A spin glass with unequal bonds on the square-octagon lattice, repeating every 36 sites

The infinite square-octagon lattice consists of the integer points (x, y) with exactly one coordinate divisible by 3, with metric R² = x² + y². Spins σ = ±1 have H = −Σ J σσ′, with bonds on the pairs at R² = 1 and those at 2. The couplings have periods (9,0) and (0,9). A cell's sites are a (1,0), b (2,0), c (4,0), d (5,0), e (7,0), f (8,0), g (0,1), h (3,1), i (6,1), j (0,2), k (3,2), l (6,2), m (1,3), n (2,3), o (4,3), p (5,3), q (7,3), r (8,3), s (0,4), t (3,4), u (6,4), v (0,5), w (3,5), x (6,5), y (1,6), z (2,6), A (4,6), B (5,6), C (7,6), D (8,6), F (0,7), G (3,7), K (6,7), L (0,8), M (3,8), N (6,8). Two letters name a bond, which may cross into the next cell. Unless listed, J = 1.

Sample 1: J = −1 on bM, jr, pu, qu, vD, wA, zG, DF, GM; J = −2 on di, dN, fg, xB, AG; J = 2 on ab, fL, gj, hk, lq, sv, tw; J = 3 on cd, ei, jm, ms, ot, qr, rs.
Sample 2: J = −1 on fL, ko, lq, pu, vy, zG; J = −2 on ms; J = 2 on ch, ef, eN, fg, qu, AB, GM; J = −3 on aL, bh, rs; J = 3 on ag, bM, cd, jm, jr, kn, tw, xB, yz.
Sample 3: J = −1 on jr, kn, ot, zG, AG, CD; J = −2 on ms; J = 2 on ab, ag, bh, ef, fg, fL, hk, il, lp, lq, mn, op, vD, AB; J = −3 on di, pu, wA; J = 3 on dN, ei, ko, tw, vy, GM.
Sample 4: J = −1 on ab, ch, eN, fg, qr, qu, rs, tw, ux, xC, yz, FL, KN; J = −2 on bM, jm; J = 2 on cM, jr, nt, yF, zG, CD, CK, GM; J = −3 on ot, vy; J = 3 on ag, cd, ef, fL, wz, AB.

Bound each sample's ground-state energy per cell, E₀, over all configurations of the infinite lattice.

Per cell, E = −S + 2W, where S is the sum of the strengths |J|, and W is that sum over the broken (positive) terms. A loop with a negative product of J is frustrated: it must break a bond. If such loops are weighted so that those through each term add to at most its strength, their total weight is at most W. Those tried here repeat no letter, and loops must close in the infinite lattice.

Sample 1 has S = 80. Its shortest candidates have 4 terms (agfL, bhcM, jmsr, wzGA, xBKC), and the best weights give W ≥ 5. Breaking ag, bh, jr, wz, xC in every cell would pay for these, but gives abMGzyFL no break. Allowing up to 8, 10 terms (10, 28 candidates) gives 11/2, 6.
The certificate puts weight 1 on agfL, bhcM, jmsr, wzGA, xBKC, efgjmsrqli. So E₀ ≥ −80 + 2·6 = −68.
Setting σ = −1 only on c, d, f, u, x, C, D, G, K, N, and reversing all spins with each step of (0,9), breaks aL, ch, ef, jr, wA, BK, so W = 6 and E₀ = −68. The shortest loops proved 83% of W.

Sample 2 has S = 86. Its shortest candidates have 4 terms (bhcM, knto, vyFD, wzGA), and the best weights give W ≥ 4. Breaking cM, ko, vy, wz in every cell would pay for these, but gives abhknmjg no break. Allowing up to 8, 10 terms (10, 34 candidates) gives 11/2, 6.
The certificate puts weight 1 on bhcM; 1/2 on knto, vyFD, wzGA, abhknmjg, cdilpokh, efLFDCKN, efgjrqli, opuxBAwt, qrsvDCxu, bhcdNKBAGM. So E₀ ≥ −86 + 2·6 = −74.
Setting σ = −1 only on a, b, g, q, r, s, u, v, x, A, B, C, D, G, K, M, and reversing all spins with each step of (9,0), breaks cM, gj, ko, vD, wA, KN, so W = 6 and E₀ = −74. The shortest loops proved 67% of W.

Sample 3 has S = 87. Its shortest candidates have 4 terms (dieN, lpuq, wzGA), and the best weights give W ≥ 3. Breaking eN, qu, wz in every cell would pay for these, but gives abMGzyFL no break. Allowing up to 8, 10, 12, 14 terms (12, 36, 62, 100 candidates) gives 13/2, 13/2, 13/2, 7.
The certificate puts weight 1 on dieN, lpuq, abhknmjg, cdilpokh, opuxBAwt; 1/2 on wzGA, abMGzyFL, mntwzyvs, abMGAwtnmsvDFL. So E₀ ≥ −87 + 2·7 = −73.
Setting σ = −1 only on d, j, m, n, u, x, A, B, C, K, N breaks cd, eN, gj, nt, ot, qu, zG, so W = 7 and E₀ = −73. The shortest loops proved 43% of W.

Sample 4 has S = 80. Its shortest candidates have 4 terms (agfL, dieN, knto, lpuq, vyFD, xBKC), and the best weights give W ≥ 6. Breaking aL, di, kn, lp, vD, xB in every cell would pay for these, but gives cdNKBAGM no break. Allowing up to 8 terms (12 candidates) gives 7.
The certificate puts weight 1 on agfL, dieN, knto, lpuq, vyFD, xBKC, mntwzyvs. So E₀ ≥ −80 + 2·7 = −66.
Setting σ = +1 only on b, h, k, m, n, q, s, t, x, y, F, N breaks dN, fg, ko, lq, sv, xB, DF, so W = 7 and E₀ = −66. The shortest loops proved 86% of W.

All this took 0.6 s, with the cell's loops already listed.